Dicke model of 2 qubits with a direct dipole coupling

N = 2 qubits with Pauli matrices X, Y, Z couple to an untruncated mode through q = a + a† and y = ΣXᵢ/√N. In units of a's quantum,
H = a†a + 0.5ΣZᵢ + 0.4qy − 0.25y².
Enclose the ground energy E over all spin sectors, and ⟨q²⟩.

Bounds are rounded outwards (lower ones down, upper ones up), and product states' energies are rounded up. Gaps come from the printed numbers.

With |A|² = A†A, a†a = |a − a†|²/4 + q²/4 − 1/2, so the commuting coordinates x = (q, y) have the potential xᵀKx/4, with K = [1, 0.8; 0.8, −1]. The qubits' splitting is Δ = 1. If their total spin were an oscillator (Holstein–Primakoff), the squared frequencies would be the eigenvalues of diag(1, 1)(K + diag(0, 1)), so z² − z − 0.64 = 0 and z ≈ −0.443, 1.44. A negative root means that ⟨X⟩ = 0 is unstable at large N, so there is no estimate. A product state with ⟨X⟩ = 0.48, and each mode in its best Gaussian state, gives E ≤ −1.258. Ritz's method on 243 permutation-symmetric states about ⟨X⟩ = 0 gives E ≤ −1.406, a gain of C ≈ 0.148.

From below, subtract |A|²/4 for one operator A on each mode and each qubit, as if the ground state were a Gaussian in x.
For a: A = (a − a†) + 0.91q + 0.52y. Its commutator leaves (0.91 − 1)/2 = −0.045.
For a qubit: A = −icY + 1.38(X − y/√2) + (0.41q + 0.79y)/√2. Its own X has the weight 1.38 + (0.79 − 1.38)/2 = 1.085, so c = 1/1.085 ≈ 0.92166 makes the commutator supply 0.5Z. In the sum over the group, Σ(X − y/√N)² = N − y² and its cross terms cancel, so the group costs 2(c² + 1.38²)/4 ≤ 1.377.
Let W's rows be the linear forms in x that end each A. What is left of K is
K + diag(0, 1.38²) − WᵀW = [0.0038, 0.0029; 0.0029, 0.0099].
That is positive semidefinite, with the nonzero pivots 0.0038, 0.0077, so E ≥ −0.045 − 1.377 = −1.422.

With more digits, and with parts of W left out:
restriction | lower bound | gap/C | time
no x in the mode's A (adiabatic) | −1.783 | 2.5 | 10 ms
W diagonal | −1.814 | 2.8 | 10 ms
no q in the qubits' A | −1.491 | 0.57 | 10 ms
no y in the mode's A | −1.544 | 0.93 | 10 ms
no restriction | −1.419 | 0.088 | 10 ms

Re-optimized squares give H + 0.05q² ≥ −1.348 and H − 0.05q² ≥ −1.508. Subtracting E ≤ −1.406 and dividing shows 1.16 ≤ ⟨q²⟩ ≤ 2.04 in the ground state, where a's vacuum has 1.

With one thing changed, and C taken afresh in each row:
change | product state's ⟨X⟩ | its energy | oscillator estimate | E | gap/C
mode–qubit couplings × 0.25 | 0 | −1.25000 | unstable | [−1.28802, −1.28780] | 0.0058
× 0.5 | 0 | −1.2500 | unstable | [−1.3107, −1.3095] | 0.020
× 0.75 | 0 | −1.2500 | unstable | [−1.3520, −1.3478] | 0.043
× 1.5 | 0.857 | −1.477 | unstable | [−1.665, −1.612] | 0.39
× 2 | 0.945 | −1.943 | unstable | [−2.109, −2.004] | 1.7
each N × 4 | 0.751 | −4.600 | unstable | [−4.789, −4.700] | 0.89
each N × 20 | 0.785 | −22.591 | unstable | [−22.773, −22.630] | 3.7